He₂³⁺ at a bond length of 2, lowest πg state: finding a lower bound with a short, complete proof

An electron moves around two fixed nuclei on the z axis: A, of charge 2, at z = −1, and B, of charge 2, at z = 1. Its distances are a from A and b from B. E is the lowest level with angular momentum 1 about the z axis that is odd in z. In atomic units, without the constant Coulomb energy between A and B,
  H = −∇²/2 + V, with V = −2/a − 2/b.
A large variational calculation gives a computed E, which guides the searches but is not used in the proofs. The task is to prove a lower bound without a basis set, and to find an upper bound.

Use the prolate spheroidal coordinates λ = (a + b)/2 and μ = (a − b)/2, and let p = λ² − μ², so that λ ≥ 1, −1 ≤ μ ≤ 1 and V = −4λ/p. The lowest state is unique and has no nodes beyond those that its symmetry forces, so it is χ times a function of λ and μ that is even in μ, where χ = (x + iy)z. As ∇²χ = 0, ∇²(χf) = χΔf, where Δf = ∇²f + 2∇χ·∇f/χ. Then
  |∇λ|² = (λ² − 1)/p, |∇μ|² = (1 − μ²)/p, ∇λ·∇μ = 0, Δλ = 6λ/p − 2/(λp), Δμ = 2/(μp) − 6μ/p.

The local energy of φ = χ exp(−S) is
  W = Hφ/φ = V + ΔS/2 − |∇S|²/2.
For any state ψ of this form, integration by parts gives ⟨ψ|H − W|ψ⟩ = ∫|∇ψ − ψ∇φ/φ|²/2 ≥ 0, so E ≥ inf W (Barta's inequality). Here S must be finite inside the region. It may have cusps, but no kink across a surface, which would add a delta function to W. To be checked by hand, the proof must be short, so allow at most 25 terms in the numerator of W minus a constant, as one fraction in λ and μ. Limits are for ε → 0⁺. Proved bounds are rounded outwards, the window comes from the printed bounds, and its percentage is rounded up.

A beam search adds simple terms to S one at a time, within that limit, with constants sized from the variational calculation. At each step it keeps up to three forms of S, judged by their gap to the computed E and the length of the numerator, and in all it tries about 60. The steps below retrace the winning form, and show in hindsight that all but the last fall short of the final bound. Each new term is compared with others that are picked afterwards, from those that do clearly worse, or from the best few of those that are too long for the search.

Start with S = αλ, for which
  W = −α/(λp) − α²(λ² − 1)/(2p) + (3α − 4)λ/p.
A search over simple configurations finds a few that bound inf W from above.
  At λ = 1, μ = 1 − ε (at B), εW tends to C₁ = α − 2, which must not be negative.
  At λ = 1/ε + 1, μ = 1 (far away, on the axis, on the side of B), W tends to W₁ = −α²/2.
So inf W ≤ W₁ + 2C₁ = −α²/2 + 2α − 4 = −2 − (α − 2)²/2. Whatever the coefficients, that is at most −2.

Some candidates for a term βf, with all the coefficients optimized (computed):
  f | terms in the numerator | best β | inf W
  ln(3 + μ) + ln(3 − μ) | 13 | 1.6 | −1.33
  μ⁴/λ² | 13 | −0.14 | −1.34
  μ⁶ | 9 | −0.10 | −1.50
  1/λ | 7 | −0.79 | −1.11
Another candidate within the limit, ln(1 + λ), does better at this step. But the winning form has f = 1/λ, for which Δf = −4/(λp), so that S = αλ + β/λ and
  W = β(λ² − 1)/(λ³p) + β/(λ³p) − (α + 3β)/(λp) + (3α − 4)λ/p − (α − β/λ²)²(λ² − 1)/(2p).
A search over simple configurations finds a few that bound inf W from above.
  At λ = 1, μ = 1 − ε (at B), εW tends to C₁ = α − β − 2, which must not be negative.
  At λ = 2, μ = 1 (on the axis, 1.0 from B), W is W₁ = −α²/2 + αβ/4 − β²/32 + 11α/6 − β/3 − 8/3.
  At λ = 5, μ = 1 (on the axis, 4.0 from B), W is W₂ = −α²/2 + αβ/25 − β²/1250 + 37α/60 − β/60 − 5/6.
So inf W ≤ 3W₁/4 + W₂/4 + C₁/14 = −α²/2 + 79αβ/400 − 1891β²/80000 + 2689α/1680 − 547β/1680 − 395/168, which is concave. Whatever the coefficients, that is at most −1.06.

Some candidates for a term γf, with all the coefficients optimized (computed):
  f | terms in the numerator | best γ | inf W
  ln(3 + μ) + ln(3 − μ) | 19 | 1.2 | −0.935
  1/(3 + μ) + 1/(3 − μ) | 31 | −1.6 | −0.937
  μ⁴/λ² | 16 | −0.36 | −0.980
  λ² | 9 | no gain (meaning under about 1% of what is left to gain)
  ln(λ² + μ²) | 21 | −0.42 | −1.077
The winning form has f = ln(3 + μ) + ln(3 − μ), for which Δf = −2(27 − 64μ² + 5μ⁴)/((λ² − μ²)(μ² − 9)²), so that S = αλ + β/λ + γ(ln(3 + μ) + ln(3 − μ)).
The optimum has α ≈ 1.37, β ≈ −0.516 and γ ≈ 1.15. To leave room to round the coefficients, aim for E ≥ −0.937.

Round the coefficients to fractions one at a time, optimizing the rest again. Repeat with larger denominators, and keep the shortest proof found. With S = 1.365λ − 0.52/λ + 1.15(ln(3 + μ) + ln(3 − μ)),
  p(V + 0.937) = 0.937λ² − 4λ − 0.937μ²
  pΔS/2 = 4.095λ − 0.325/λ + 1.15/(μ(3 + μ)) − 3.45μ/(3 + μ) − 0.575(1 − μ²)/(3 + μ)² − 1.15/(μ(3 − μ)) + 3.45μ/(3 − μ) − 0.575(1 − μ²)/(3 − μ)²
  p|∇S|²/2 = 0.5(0.52/λ² + 1.365)²(λ² − 1) + 0.5(1 − μ²)(1.15/(3 + μ) − 1.15/(3 − μ))²
The variables separate, as p(W + 0.937) = F + G with
  F = −0.325/λ + 0.095λ + 0.937λ² − 0.5(0.52/λ² + 1.365)²(λ² − 1)
  G = −0.937μ² + 1.15/(μ(3 + μ)) − 3.45μ/(3 + μ) − 0.575(1 − μ²)/(3 + μ)² − 1.15/(μ(3 − μ)) + 3.45μ/(3 − μ) − 0.575(1 − μ²)/(3 − μ)² − 0.5(1 − μ²)(1.15/(3 + μ) − 1.15/(3 − μ))²
Numerically, F is lowest near λ = 1.84, at 0.4197, and G near μ = 0.68, at −0.4182. As p > 0, it is enough to prove F ≥ 0.419 and G ≥ −0.419.
Clearing the denominators of F,
  N = 80000λ⁴(F − 0.419) = 10816 + 45968λ² − 26000λ³ − 15775λ⁴ + 7600λ⁵ + 431λ⁶
Put λ = 1 + v, with v ≥ 0. Then
  N = 23040 − 8578v − 44217v² − 4480v³ + 28690v⁴ + 10186v⁵ + 431v⁶
Rounding each coefficient down gives N ≥ Q, where
  Q = 23000 − 8580v − 44300v² − 4480v³ + 28600v⁴ + 10100v⁵ + 431v⁶
    Its terms come closest to cancelling near v = 0.84, so try simple squares, including some that are small there, and choose among them by linear programming:
    = 732(5 − 7v²)² + (277 + 182v³)(4 − 5v)² + 616v(2 − 3v²)² + 268 + 36v + 15v² + 12v⁴ + 6v⁵ + 431v⁶
Clearing the denominators of G,
  M = 1000(0.419 + G)(9 − μ²)² = 2889 − 12484μ² + 14180μ⁴ − 937μ⁶
Using the symmetry, take 0 ≤ μ ≤ 1. Then
  M = 2889 − 12484μ² + 14180μ⁴ − 937μ⁶
    Its terms come closest to cancelling near μ² = 0.47, so try simple squares, including some that are small there, and choose among them by linear programming:
    = 96(5 − 11μ²)² + 120(1 − 2μ²)²(1 − μ⁴) + 361(1 − μ²)⁴ + 8 + 38μ⁴ + 27μ⁶ + 119μ⁸
In the final forms, every term is a product of squares and of factors that are nonnegative in the allowed ranges, so W ≥ −0.937 everywhere, and E ≥ −0.937.

For an upper bound, try ψ = χP exp(−S), with S = αλ and P a polynomial. With the parameters optimized (computed), a constant polynomial gives −0.9214.
For one more term in it, seven candidates are tried. The best, and a few of those that do clearly worse, would give:
  μ²: −0.9229
  μ⁴: −0.9227
  λ: −0.9214
Keep μ².

Take S = 13λ/9 and P = 5 + μ². By the variational principle E ≤ ⟨WP² + |∇P|²/2⟩/⟨P²⟩, where ⟨X⟩ is the mean of X with weight |χ|² exp(−2S). Here
  W = V + ΔS/2 − |∇S|²/2 = −(234/λ − 169 − 54λ + 169λ²)/(162p)
  P² = 25 + 10μ² + μ⁴
  |∇P|²/2 = 2(μ² − μ⁴)/p
The volume element times |χ|² is proportional to λ²μ²(1 − μ²)(λ² − 1)(λ² − μ²), with μ from 0 to 1 and λ from 1 to ∞. Every integrand is then a polynomial times exp(−kλ), and the integrals Aₙ of λⁿ exp(−kλ) obey Aₙ = A₀ + nAₙ₋₁/k.
With the exact means, ⟨P²⟩ ≈ 29.397 and ⟨WP² + |∇P|²/2⟩ ≈ −27.122, which proves E ≤ −0.9226.

Together, −0.937 ≤ E ≤ −0.9226, a window of 0.0144. The continuum for this symmetry starts at 0, so the state is bound, and the window is at most 1.6% of its binding energy.